# Bounds from the two-particle reduced Hamiltonian: 7 electrons in 6 orbitals of the radical [CH2]B=O with its C–B bond stretched to 3.25 Å

The radical CH₂BO (SMILES [CH2]B=O), with its C–B bond stretched from 1.49 to 3.25 Å. It lies in the yz plane. Bond lengths in Å: B–O 1.20. We keep 7 electrons in 6 localized ROHF/cc-pVDZ orbitals of the doublet, and freeze the other 14. Filled in the mean field: 1 = sp(O), 2 = πy(B–O), 3 = σ(C–B). Half filled: 4 = px(C). Empty: 5 = σ*(C–B), 6 = πy*(B–O).

H = Σ h_pq E_pq + ½ Σ (pq|rs) (E_pq E_rs − δ_qr E_ps), where E_pq = a†_p↑ a_q↑ + a†_p↓ a_q↓. It is defined by these rounded integrals, in units of 10 millihartree, with h_pq = h_qp and (pq|rs) = (qp|rs) = (rs|pq). Any others are zero.
h11 = −328, h22 = −291, h33 = −189, h44 = −152, h55 = −179, h66 = −211, h13 = 4, h15 = 9, h26 = 38, h35 = 15
(11|11) = 87, (11|22) = 62, (11|33) = 19, (11|44) = 11, (11|55) = 18, (11|66) = 43, (22|22) = 64, (22|33) = 23, (22|44) = 12, (22|55) = 21, (22|66) = 47, (33|33) = 37, (33|44) = 30, (33|55) = 38, (33|66) = 31, (44|44) = 57, (44|55) = 41, (44|66) = 15, (55|55) = 45, (55|66) = 28, (66|66) = 48
(12|12) = 6, (15|15) = 1, (16|16) = 3, (23|23) = 1, (26|26) = 12, (34|34) = 1, (35|35) = 15, (36|36) = 3, (45|45) = 2, (56|56) = 2
(11|13) = −1, (11|15) = −6, (11|26) = −19, (11|35) = −6, (22|13) = −1, (22|15) = −3, (22|26) = −13, (22|35) = −8, (33|15) = 1, (33|26) = 4, (33|35) = −2, (44|13) = 1, (44|15) = 2, (44|26) = 1, (44|35) = 15, (55|13) = 1, (55|15) = 2, (55|26) = 4, (55|35) = 6, (66|13) = −1, (66|15) = −1, (66|26) = −1, (66|35) = −12
(12|16) = −4, (13|35) = 1, (15|26) = 2, (15|35) = 1, (16|36) = −1, (16|56) = 1, (23|36) = 1, (23|56) = −1, (25|36) = −1, (25|56) = 1, (26|35) = −2, (34|45) = 2, (36|56) = −3

Proved bounds are rounded outwards, and the gaps between them come from the printed numbers. Means, estimates and other approximate numbers below are rounded one at a time, so a list of them can miss its exact total in the last digit, and one that shows as zero may just be small. The bounds and gains that are used to compare choices come from unrounded coefficients, so a proof with rounded ones can differ from them. Choices that are combined are tuned again together, so their gains do not simply add.

The aim is to bound the lowest energy E of 7 electrons from below, with a proof that diagonalizes only a two-particle matrix.

## A trial state

H is small enough to diagonalize numerically, so we use the ground state and its energy to choose a short trial state, allowing up to nine configurations and 36 determinants in all. For an upper bound, mix these configurations, where |22↑↓↑0⟩ means a†_1↑ a†_1↓ a†_2↑ a†_2↓ a†_3↑ a†_4↓ a†_5↑ acting on the vacuum, and so on:
φ1 = |222↑00⟩
φ2 = |220↑20⟩
φ3 = |22↑↓↑0⟩ − |22↓↑↑0⟩
φ4 = |202↑02⟩
φ5 = |200↑22⟩
φ6 = |2↑2↑0↓⟩ − |2↓2↑0↑⟩
φ7 = 2|2↑↓↑↑↓⟩ − |2↑↓↑↓↑⟩ − |2↑↓↓↑↑⟩ − 2|2↓↑↑↑↓⟩ + |2↓↑↑↓↑⟩ + |2↓↑↓↑↑⟩
φ8 = |20↑↓↑2⟩ − |20↓↑↑2⟩
φ9 = |↑2↓↑20⟩ − |↓2↑↑20⟩
The determinant |222↑00⟩ has the energy −2·328 − 2·291 − 2·189 − 152 + 87 + 64 + 37 + 4·62 + 4·19 + 2·11 + 4·23 + 2·12 + 2·30 − 2·6 − 2·1 − 1 = −1073. By the Slater–Condon rules, the lower triangle of ⟨φi|H + 1073|φj⟩ is
φ1: 0
φ2: 15, 37
φ3: 4, −10, 19
φ4: 12, 0, 0, 108
φ5: 0, 12, 0, 15, 141
φ6: 2, 0, −3, −22, 0, 114
φ7: 9, 0, −6, 0, 9, −27, 582
φ8: 0, 0, 24, 9, −5, −3, 36, 231
φ9: −2, 6, 0, 0, 0, 0, 6, 0, 159
Take ψ = 50 φ1 − 20 φ2 − 12 φ3 − 6 φ4 + 2 φ5 − 2 φ6 − φ7 + 2 φ8 + φ9. Then ⟨ψ|H + 1073|ψ⟩ = −28251 and ⟨ψ|ψ⟩ = 3258, so E ≤ −1073 − 28251/3258 ≤ −1081.67.

## Putting every pair in the lowest pair state

Each of N particles belongs to N − 1 pairs, so H is the sum over all pairs of M/(N − 1), where M = h(1) + h(2) + (N − 1) v(1, 2) is Coleman's reduced Hamiltonian for two particles, and v is the repulsion. If M's lowest eigenvalue is m, then M − m is a sum of projectors on pair states, each of which contributes the square of an operator that removes a pair. There are N(N − 1)/2 pairs, so E ≥ N m/2.

Write s12 for the singlet pair state of orbitals 1 and 2, t12 for their triplets, and so on. The diagonal of M is 2 h_pp + (N − 1)(pp|pp) for s_pp, and h_pp + h_qq + (N − 1)((pp|qq) ± (pq|pq)) for s_pq and t_pq. All eigenvalues below include the off-diagonal elements too, and were bounded in exact arithmetic.

With N = 7 electrons, the diagonal is
s11 −134, s12 −211, s13 −403, s14 −414, s15 −393, s16 −263, s22 −198, s23 −336, s24 −371, s25 −344, s26 −148, s33 −156, s34 −155, s35 −50, s36 −196, s44 38, s45 −73, s46 −273, s55 −88, s56 −210, s66 −134
t12 −283, t13 −403, t14 −414, t15 −405, t16 −299, t23 −348, t24 −371, t25 −344, t26 −292, t34 −167, t35 −230, t36 −232, t45 −97, t46 −273, t56 −234
Its lowest singlet and triplet eigenvalues are at least −425.49 and −425.09, so E ≥ −3.5·425.49 = −1489.215.

The same can be done with the 5 holes. The completely filled state has the energy −698. Holes repel each other as electrons do, and their one-particle matrix is minus the Fock matrix of that state, h′_pq = −h_pq − Σ_r (2 (pq|rr) − (pr|rq)):
h′11 = −55, h′22 = −84, h′33 = −110, h′44 = −120, h′55 = −138, h′66 = −145, h′13 = −3, h′15 = −1, h′26 = −6, h′35 = 2

With N = 5 holes, the diagonal is
s11 238, s12 133, s13 −89, s14 −131, s15 −117, s16 −16, s22 88, s23 −98, s24 −156, s25 −138, s26 7, s33 −72, s34 −106, s35 −36, s36 −119, s44 −12, s45 −86, s46 −205, s55 −96, s56 −163, s66 −98
t12 85, t13 −89, t14 −131, t15 −125, t16 −40, t23 −106, t24 −156, t25 −138, t26 −89, t34 −114, t35 −156, t36 −143, t45 −102, t46 −205, t56 −179
Its lowest singlet and triplet eigenvalues are at least −205.09 and −205.09, so E ≥ −698 − 2.5·205.09 = −1210.725.

Holes do better, so go on with holes. The bound is still about 129.1 below the upper bound.

## Limits on how the pairs can be distributed

From now on let s12 and t12 also stand for the mean numbers of hole pairs in those states, and n1 for the mean number of holes in orbital 1. Counting pairs gives 4 n1 = 2 s11 + Σ_q (s1q + t1q), over q ≠ 1. The bound lets all 10 pairs sit in one state, which fermions can't do. None of these quantities can be negative:
- 4 − Σ s, summed over all singlet states, which is half the excess of the total spin squared over its least value.
- 1 − n_p + s_pp, 2 − n_p − n_q + 2 s_pq and 6 − 3 n_p − 3 n_q + 2 t_pq, from squaring the operators that add a pair of holes (the D condition).
- n_p − 2 s_pp, n_p + s_pq − t_pq and 3 n_p − 3 s_pq − t_pq, from squaring the operators that flip a spin in p, or move a particle from p to q without or with a spin matrix (the G condition).
Subtracting any positive multiples of them from H only lowers it, and changes only the diagonal of M and a constant. Subtracting x s_pq or x t_pq lowers that element by 4x, and subtracting x n_p lowers each element by x for each of its particles in p.

Optimizing all 103 quantities together shows that they could raise the bound to about −1152.79 (computed, not proved), and we look for a short proof that comes close to that. We add a few quantities at a time, and stop when the rest would close little of the gap to the upper bound.

## Round 1

The bound so far would be reached by about these numbers of pairs, after sharing out any under 0.1 among the rest:
s46 = 5, t46 = 5
They imply n ≈ (0.00, 0.00, 0.00, 2.50, 0.00, 2.50), against (0.00, 0.04, 0.34, 1.00, 1.66, 1.96) in ψ. That puts more than two holes in orbitals 4 and 6. By itself a quantity can help only if it is negative for these numbers, and it can be used most heavily if it is nearly zero in ψ. Each table has a selection of the quantities not yet subtracted. Of those that are clearly negative, it has up to seven that are most negative compared with their effect on M, and any with Σ s. Of those that are clearly positive, it has the one that is smallest in ψ. The last column is what each quantity would add alone, with the best multiples (computed, not proved).

| quantity | for these numbers | in ψ | gain |
| --- | --- | --- | --- |
| 4 − Σ s | −1.00 | 0.00 | 0.0 |
| 1 − n4 + s44 | −1.50 | 0.00 | 2.0 |
| 1 − n6 + s66 | −1.50 | 0.01 | 46.3 |
| n6 − 2 s66 | 2.50 | 0.01 | 0.0 |
| 6 − 3 n1 − 3 n4 + 2 t14 | −1.50 | 3.00 | 0.7 |
| 6 − 3 n1 − 3 n6 + 2 t16 | −1.50 | 0.11 | 18.5 |
| 3 n4 − 3 s46 − t46 | −12.50 | 0.05 | 3.4 |
| 3 n6 − 3 s46 − t46 | −12.50 | 2.94 | 0.8 |

Optimizing these together, and leaving out those that add little, leads us to subtract
0.7(4 − Σ s) + 3.1(1 − n4 + s44) + 33.1(1 − n6 + s66) + 2.7(6 − 3 n1 − 3 n6 + 2 t16)

This leaves the constant 55.2 to pay, and the diagonal of M becomes
s11 257, s12 143.9, s13 −78.1, s14 −117, s15 −106.1, s16 36.1, s22 90.8, s23 −95.2, s24 −150.1, s25 −135.2, s26 51, s33 −69.2, s34 −100.1, s35 −33.2, s36 −75, s44 −15.4, s45 −80.1, s46 −157.9, s55 −93.2, s56 −119, s66 −145.2
t12 93.1, t13 −80.9, t14 −119.8, t15 −116.9, t16 −12.3, t23 −106, t24 −152.9, t25 −138, t26 −47.8, t34 −110.9, t35 −156, t36 −101.8, t45 −98.9, t46 −160.7, t56 −137.8
Its lowest singlet and triplet eigenvalues are at least −161.15 and −161.19, so E ≥ −698 − 2.5·161.19 − 55.2 = −1156.175.

## Where the slack is

As we saw, all the quantities together give about −1152.79. They only change the diagonal of M. The full D, Q and G conditions, whose squares also mix different orbitals, would give about −1082.67 with the same limit on the spin (both computed, not proved).

The lower bound is at most 74.51 below the upper bound. Evaluating each nonnegative part in ψ shows where that slack lies.

| part | slack |
| --- | --- |
| 0.7(4 − Σ s) | 0.00 |
| 3.1(1 − n4 + s44) | 0.00 |
| 33.1(1 − n6 + s66) | 0.49 |
| 2.7(6 − 3 n1 − 3 n6 + 2 t16) | 0.29 |
| the pairs above the lowest eigenvalue of M | 73.73 |

## Result

So, rounding outwards, −1156.18 ≤ E ≤ −1081.67 is proved for this Hamiltonian. The window is 74.51 wide (about 745 millihartree). Diagonalizing in floating point gives E ≈ −1081.99, which isn't part of the proof.